Casimir bounds for Ni₆Cu₂ as a butterfly with four outer sites

Sites 1, 2 are Cu²⁺ (s = 1/2); sites 3…8 are Ni²⁺ (s = 1). H = Σ J Sᵢ·Sⱼ over 13 bonds (model values, cm⁻¹):
J = 60 on 1–3, 1–4, 1–5, 1–6, 2–3, 2–4, 2–7, 2–8
J = 20 on 3–5, 3–7, 4–6, 4–8
J = −20 on 1–2
Bound E₀, the lowest of its 2916 energies, by splitting H into solvable pieces.

Bounds are rounded outwards (lower ones down, upper ones up). Gaps, the slack and its shares come from the printed numbers.

If H is a sum of pieces, E₀ is at least the sum of their lowest eigenvalues. S(A) sums the spins on the sites A, so S(A)² = Σ s(s+1) + 2Σ Sᵢ·Sⱼ. Two such spins of sizes a and b, coupled to c (written a ⊗ b → c), have S(A)·S(B) = [c(c+1) − a(a+1) − b(b+1)]/2. Images are under the 4 symmetries generated by (3 4)(5 6)(7 8) and (1 2)(5 7)(6 8).

Minimizing each bond, E₀ ≥ −20×(1/2)×(1/2) − 8×60×(1/2)×(1 + 1) − 4×20×1×(1 + 1) = −645. That would need S₃·S(1,2,5,7) = −2×1 − 2×2 = −6, below its minimum −4.

A star is a site with some of its neighbours. A linear program shares the couplings among stars:
  60 S₁·S(3,4,5,6) ≥ −60×(1/2)×(4 + 1) = −150; likewise S₂·S(3,4,7,8)
  20 S₃·S(5,7) ≥ −20×1×(2 + 1) = −60; likewise S₄·S(6,8)
  −20 S₁·S₂ ≥ −20×(1/2)×(1/2) = −5
So E₀ ≥ −2×150 − 2×60 − 5 = −425. No weights do better: ⟨Sᵢ·Sⱼ⟩ = 0.25 on 1–2; −0.5 on 1–3, 1–4, 2–3, 2–4; −0.75 on 1–5, 1–6, 2–7, 2–8; −1.5 on 3–5, 3–7, 4–6, 4–8 obeys all such inequalities at this energy. But it makes S(1,3,5)² = 4.75 + 2×(−0.5 − 0.75 − 1.5) = −0.75, below its minimum 0.75.

Adding triangles:
  40 S₁·S(3,4,5,6) ≥ −40×(1/2)×(4 + 1) = −100; likewise S₂·S(3,4,7,8)
  10 S(1,3,5)² ≥ 10×(1/2)×(3/2) = 7.5; likewise S(1,4,6)², S(2,3,7)² and S(2,4,8)²
  −20 S₁·S₂ ≥ −20×(1/2)×(1/2) = −5
Pairs in several pieces get their full J: 40 + 20 = 60 on 1–3, 1–5 (and pairs equivalent by symmetry). Subtract the squares' s(s+1) terms, 40×0.75 + 80×2 = 190. So E₀ ≥ −2×100 + 4×7.5 − 5 − 190 = −365. Bicliques such as S(1,2)·S(3,4) gain nothing.

S(A)², S(B)² and S(A)·S(B) commute, so mixed pieces are solvable too, bonded or not:
  60 S₁·S(3,4,5,6) + 6 S(3,4,5,6)² is least at 1/2 ⊗ 2 → 3/2: 60×(−1.5) + 6×6 = −54 [2 images]
  −12 S(3,5)·S(4,6) + 4 S(3,5)² + 4 S(4,6)² is least at 2 ⊗ 2 → 4: −12×4 + 4×6 + 4×6 = 0 [2 images]
  −20 S₁·S₂ ≥ −20×(1/2)×(1/2) = −5
Pairs in several pieces get their full J: 2×12 − 2×12 = 0 on 3–4; 12 + 8 = 20 on 3–5; 12 − 12 = 0 on 3–6, 5–6 (and pairs equivalent by symmetry). Subtract the squares' s(s+1) terms, 80×2 = 160. So E₀ ≥ −2×54 − 5 − 160 = −273.

Any state's mean energy bounds E₀ from above. A collinear state with 3…8 down frustrates 3–5, 3–7, 4–6, 4–8 and gives −8×30 − 5 + 4×20 = −165. In a coupled state Sᵢ acts as gᵢS(A) (projection theorem), with g = 1 at first. Joining A to B adds the energy K times the product S(A)·S(B), where K = Σ J gᵢgⱼ over the bonds between them:
  Align S(7,8) to 2: g = 1/2.
  S₄ with S₆, 1 ⊗ 1 → 1: product (2 − 2 − 2)/2 = −1, K = 20, energy −20; g scales by 1/2 and 1/2.
  S₃ with S₅, 1 ⊗ 1 → 1: product (2 − 2 − 2)/2 = −1, K = 20, energy −20; g scales by 1/2 and 1/2.
  S(3,5) with S(4,6), 1 ⊗ 1 → 2: product (6 − 2 − 2)/2 = 1, K = 0, energy 0; g scales by 1/2 and 1/2.
  S₁ with S(3,4,5,6), 1/2 ⊗ 2 → 3/2: product (3.75 − 0.75 − 6)/2 = −1.5, K = 4×60×(1/4) = 60, energy −90; g scales by (0.75 − 1.5)/3.75 = −1/5 and 6/5.
  S(1,3,4,5,6) with S(7,8), 3/2 ⊗ 2 → 7/2: product (15.75 − 3.75 − 6)/2 = 3, K = 2×20×(3/10)×(1/2) = 6, energy 18; g scales by (3.75 + 3)/15.75 = 3/7 and 4/7.
  S(1,3…8) with S₂, 7/2 ⊗ 1/2 → 3: product (12 − 15.75 − 0.75)/2 = −2.25, K = −20×(−3/35) + 2×60×(9/70) + 2×60×(2/7) = 360/7, energy −810/7.
So E₀ ≤ −2×20 − 90 + 18 − 810/7 = −1594/7, with S = 3.

method | certified E₀ | relative gap to −251.04
13 bonds | ≥ −645.00 | 157%
+ 78 stars | ≥ −425.00 | 69%
+ 6 triangles | ≥ −365.00 | 45%
+ 5 bicliques | ≥ −365.00 | 45%
5 pieces as above | ≥ −273.00 | 8.7%
SDP, ⟨O†O⟩ ≥ 0 for O linear in the spins (10 moments, <0.1 s) | ≥ −445.01 | 77%
SDP, O quadratic (112 moments, 0.1 s) | ≥ −263.85 | 5.1%
collinear | ≤ −165.00 | 34%
coupled | ≤ −227.71 | 9.3%
diagonalization (blocks ≤ 145, <0.1 s) | −251.05 to −251.04 | 0

Uncertified ⟨Sᵢ·Sⱼ⟩, averaged over images, in the ground state (coupled state in brackets): 0.192 (0.193) on 1–2, −0.423 (−0.332) on 1–3, −0.439 (−0.509) on 1–5, −0.504 (−0.275) on 3–5. The last split's slack, −251.04 + 273 = 21.96, divides among its pieces by how far their means in that state (from unrounded correlations) exceed their minima:
piece | mean | minimum | share with images
−12 S(3,5)·S(4,6) + 4 S(3,5)² + 4 S(4,6)² | 6.1 | 0 | 56%
60 S₁·S(3,4,5,6) + 6 S(3,4,5,6)² | −49.7 | −54 | 39%
−20 S₁·S₂ | −3.8 | −5 | 5%

Diagonalization finds S = 3 for the ground state. It puts other total spins, led by 0, above −248.23, so at least 2.81 cm⁻¹ higher.